Magnetization steps of spins 1/2 on a tetrakis hexahedron

All 14 sites have spin s = 1/2. H = Σ J Sᵢ·Sⱼ over 36 bonds:
J = 1 on the path 1–2–…–14, 1–4, 1–6, 1–7, 2–4, 2–7, 2–12, 2–13, 3–10, 3–12, 4–6, 4–10, 5–9, 5–10, 6–8, 6–9, 7–13, 7–14, 8–14, 9–11, 9–14, 10–12, 11–14, 12–14
Bound the lowest energy E(S) of each total spin. With M the total Sᶻ, which M are provably the ground state's in H − hM?

Bounds on E(S) are rounded outwards (lower ones down, upper ones up). Gaps, steps and percentages come from the printed numbers.

The polarized state has E(7) = 36×0.25 = 9. A magnon Σ uᵢS⁻ᵢ lowers this by ε if εuᵢ = Σⱼ J sⱼ(uᵢ − uⱼ). Here Σⱼ J sⱼ is 2 on {1,3,5,8,11,13} and 3 on {2,4,6,7,9,10,12,14}, which leads to ε(ε − 2)²(ε − 7/2)⁴(ε − 9/2)(ε² − (9/2)ε + 4)³ = 0. The largest ε is 4.5. Magnons are bosons whose hard cores and SᶻSᶻ repulsion (J > 0) only raise the energy, so E(7 − k) ≥ 9 − 4.5k, and ε is the saturation field. A mode with this ε has u = 1 on {2,6,10,14} and −1 on {4,7,9,12}, and 0 elsewhere.

For S = 3, split H − 4M into solvable pieces and their symmetry images, whose minima add up to a lower bound. S(A) sums the spins on the sites A, and a ⊗ b → c gives the sizes of two spins and of their sum. M′ is a piece's own M:
  0.2 S₂·S(1,3,13) − 0.4M′ is least at 1/2 ⊗ 3/2 → 1: 0.2×(−1.25) − 0.4×1 = −0.65 [8 images]
  0.1 S₂·S(4,7,12) is least at 1/2 ⊗ 3/2 → 1: 0.1×(−1.25) = −0.125 [8 images]
  0.2 S(1,2,4)² − 0.6M′ is least at spin 1/2: 0.2×0.75 − 0.6×(1/2) = −0.15 [24 images]
Bonds in several pieces get their full J: 2×0.4 + 0.2 = 1 on 1–2; 2×0.4 + 2×0.1 = 1 on 2–4 (and bonds equivalent by symmetry). The pieces' fields total 4×0.6 + 4×0.4 = 4 on 1, 3, 5, 8, 11, 13; 6×0.6 + 0.4 = 4 on 2, 4, 6, 7, 9, 10, 12, 14. Subtract the squares' s(s+1) terms, 10.8. The sum is −8×0.65 − 8×0.125 − 24×0.15 − 10.8 = −20.6, so at M = S, E(S) ≥ −20.6 + 4S.

A moment bound minimizes ⟨H⟩ requiring only ⟨O†O⟩ ≥ 0 for spin polynomials O of a given degree (at degree 3, scalars and vectors on connected sites), and that S² acts as S(S+1) in the moments used. From degree 2 it also uses two facts about a sector's lowest state: ⟨[H, Sᵢ·Sⱼ×Sₖ]⟩ = 0, and ⟨[O, [H, O]]⟩ ≥ 0 for O = Σ c Sᵢ·Sⱼ. At S = 3 the sizes are 7 (<0.1 s), 102 (0.1 s) and 751 (1 s) moments. Certified bounds on E(S), with the pieces retuned for each S:
S | multiplets | magnons ≥ | pieces ≥ | degree 1 ≥ | degree 2 ≥ | degree 3 ≥ | trial ≤
6 | 13 | 4.500 | 4.500 | −5.044 | 4.499 | 4.499 | 4.500
5 | 77 | 0.000 | 0.000 | −8.241 | 0.537 | 0.581 | 0.582
4 | 273 | −4.500 | −4.500 | −10.685 | −2.692 | −2.609 | −2.581
3 | 637 | −9.000 | −8.600 | −12.376 | −5.155 | −5.084 | −5.053
2 | 1001 | −13.500 | −9.000 | −13.307 | −6.620 | −6.422 | −6.328
1 | 1001 | −18.000 | −9.000 | −13.463 | −7.391 | −7.190 | −7.094
0 | 429 | −22.500 | −9.000 | −12.376 | −7.516 | −7.371 | −7.321

Relative to the spectrum's width, about 9 + 7.321 = 16.321, the worst gaps to the trial energies are 93% for magnons (at S = 0), 22% for pieces (at S = 3), 58% for degree 1 (at S = 6), 1.8% for degree 2 (at S = 1) and 0.59% for degree 3 (at S = 1).

M = S is lowest wherever its trial energy − hS is below the lower bound − hS′ of every other spin S′. That proves these steps below saturation:
  M = 0 between h = 0 and −7.19 + 7.321 = 0.131
  M = 1 between h = −7.094 + 7.371 = 0.277 and −6.422 + 7.094 = 0.672
  M = 2 between h = −6.328 + 7.19 = 0.862 and −5.084 + 6.328 = 1.244
  M = 3 between h = −5.053 + 6.422 = 1.369 and −2.609 + 5.053 = 2.444
  M = 4 between h = −2.581 + 5.084 = 2.503 and 0.581 + 2.581 = 3.162
  M = 5 between h = 0.582 + 2.609 = 3.191 and 4.5 − 0.582 = 3.918
  M = 6 between h = 4.5 − 0.581 = 3.919 and 9 − 4.5 = 4.5
The widest of these, at 3/7 of the full M, spans 24% of the saturation field.